A parabolic quantum dot with Rashba coupling in a magnetic field

An electron in the continuum plane has H = ½π² + 18r² + 1.5(σ_xπ_y − σ_yπ_x) − 0.1σ_z, with π = p + 1.75(−y, x) for a field B = 3.5, Pauli matrices σ and ħ = m = e = 1. Enclose E, the lowest level with J = L_z + σ_z/2 = 3/2.

Bounds, including intermediate ones, are rounded outwards (lower ones down, upper ones up). Relative gaps and percentages come from the printed numbers.

The Fock–Darwin frequencies are Ω = √(36 + 3.0625) = 6.25 and Ω ± B/2 = 8 and 4.5. With n₊ and n₋ circular quanta, L_z = n₊ − n₋ and the energy is 6.25 + 8n₊ + 4.5n₋ − 0.1σ_z. The coupling raises n₊ while turning ↑ to ↓, with the squared element (1.5·8)²(n₊ + 1)/6.25 = 23.04(n₊ + 1), and raises n₋ while turning ↓ to ↑, with 7.29(n₋ + 1). The sector is a chain with energies aᵢ and bonds bᵢ from i to i + 1:
i | n₊, n₋, spin | aᵢ | bᵢ²
0 | 1, 0, ↑ | 14.15 | 46.08
1 | 2, 0, ↓ | 22.35 | 7.29
2 | 2, 1, ↑ | 26.65 | 69.12
3 | 3, 1, ↓ | 34.85 | 14.58
4 | 3, 2, ↑ | 39.15 | 92.16
5 | 4, 2, ↓ | 47.35 | 21.87
6 | 4, 3, ↑ | 51.65 | 115.2
7 | 5, 3, ↓ | 59.85 | 29.16

Read as a gauge field, the coupling costs 2.25, and the diamagnetic inequality gives H ≥ 6 − 2.25 − 0.1 = 3.65. Completing a square on each mode instead leaves 6.25 − 0.1 − 2.88 for ↑ and 6.25 + 0.1 − 1.62 for ↓, so H ≥ 3.27.

Cutting the chain gives upper bounds. For lower bounds, Cauchy–Schwarz trades each bond b of the tail for shifts −w and −b²/w of its two sites. If the tail then stays above ε, there are at most as many levels below ε as negative pivots dᵢ = aᵢ − ε − bᵢ²/dᵢ₊₁.

Keep 3 sites, with w alternating between 2.9 and 0.59 from b₂ on. Site 3 becomes 34.85 − 0.59 − 69.12/2.9 ≥ 10.425, and site 4 becomes 39.15 − 2.9 − 14.58/0.59 ≥ 11.538. Every two sites these rise by 4.6 and 0.14. At ε = 10.186:
  d₂ = 16.464 − 2.9 ≈ 13.564
  d₁ = 12.164 − 7.29/13.564 ≈ 11.62655
  d₀ = 3.964 − 46.08/11.62655 ≈ 0.00066
With no negative pivots, E ≥ 10.186. The plain cut at ε = 10.211 has
  d₂ = 16.439
  d₁ = 12.139 − 7.29/16.439 ≈ 11.69554
  d₀ = 3.939 − 46.08/11.69554 ≈ −0.00096
With one negative pivot, E ≤ 10.211.

Keep 6 sites, with w alternating between 0.59 and 2.4 from b₅ on. Site 6 becomes 51.65 − 2.4 − 21.87/0.59 ≥ 12.18220338, and site 7 becomes 59.85 − 0.59 − 115.2/2.4 ≥ 11.26000000. Every two sites these rise by 0.14 and 2.9. At ε = 10.18681678:
  d₅ = 37.16318322 − 0.59 ≈ 36.5731832
  d₄ = 28.96318322 − 92.16/36.5731832 ≈ 26.44330412
  d₃ = 24.66318322 − 14.58/26.44330412 ≈ 24.111814906
  d₂ = 16.46318322 − 69.12/24.111814906 ≈ 13.596538786
  d₁ = 12.16318322 − 7.29/13.596538786 ≈ 11.6270173535
  d₀ = 3.96318322 − 46.08/11.6270173535 ≈ 0.0000000064
With no negative pivots, E ≥ 10.18681678. The plain cut at ε = 10.18681777 has
  d₅ = 37.16318223
  d₄ = 28.96318223 − 92.16/37.1631822 ≈ 26.48330848
  d₃ = 24.66318223 − 14.58/26.48330848 ≈ 24.112646786
  d₂ = 16.46318223 − 69.12/24.112646786 ≈ 13.5966366942
  d₁ = 12.16318223 − 7.29/13.5966366942 ≈ 11.6270202244
  d₀ = 3.96318223 − 46.08/11.6270202244 ≈ −0.0000000051
With one negative pivot, E ≤ 10.18681777.

In exact arithmetic, with gaps relative to the oscillator energy 6.25:
sites | first w | lower | upper | relative gap | seconds
1 | 4 | 10.1 | 14.2 | 0.66 | 0.03
2 | 0.59 | 10.17 | 10.32 | 0.024 | 0.04
3 | 2.9 | 10.186 | 10.211 | 0.0040 | 0.04
4 | 0.59 | 10.18677 | 10.18745 | 1.1e-4 | 0.04
5 | 2.6 | 10.186814 | 10.186874 | 9.6e-6 | 0.04
6 | 0.59 | 10.18681678 | 10.18681777 | 1.6e-7 | 0.05
8 | 0.59 | 10.18681683693 | 10.18681683762 | 1.1e-10 | 0.04

The eigenstate's weights on sites 0 to 5 are about 0.73750, 0.25138, 0.00991, 0.00118, 2.5e-5 and 1.7e-6 (uncertified). They give ⟨σ_z⟩ ≈ 0.495. Second-order perturbation theory from site 0 gives 14.15 − 46.08/8.2 ≈ 8.530, which is below the best lower bound by 27% of 6.25.

The lowest level at six values of J:
J | without the coupling | lower | upper
3/2 | 14.15 | 10.18681 | 10.18682
1/2 | 6.15 | 3.83336 | 3.83337
−1/2 | 6.35 | 4.64537 | 4.64538
−3/2 | 10.85 | 8.13417 | 8.13418
−5/2 | 15.35 | 11.83451 | 11.83452
−7/2 | 19.85 | 15.65073 | 15.65074
Of these, J = 1/2 is the lowest. Any other J has n₊ ≥ 2 or n₋ ≥ 4, so its quanta carry at least 16. Completing squares with a share 0.4 of that energy absorbs the coupling, and leaves at least 6.25 + 0.6·16 + min(−0.1 − 2.88/0.4, 0.1 − 1.62/0.4) ≥ 8.550, so J = 1/2 is the ground state.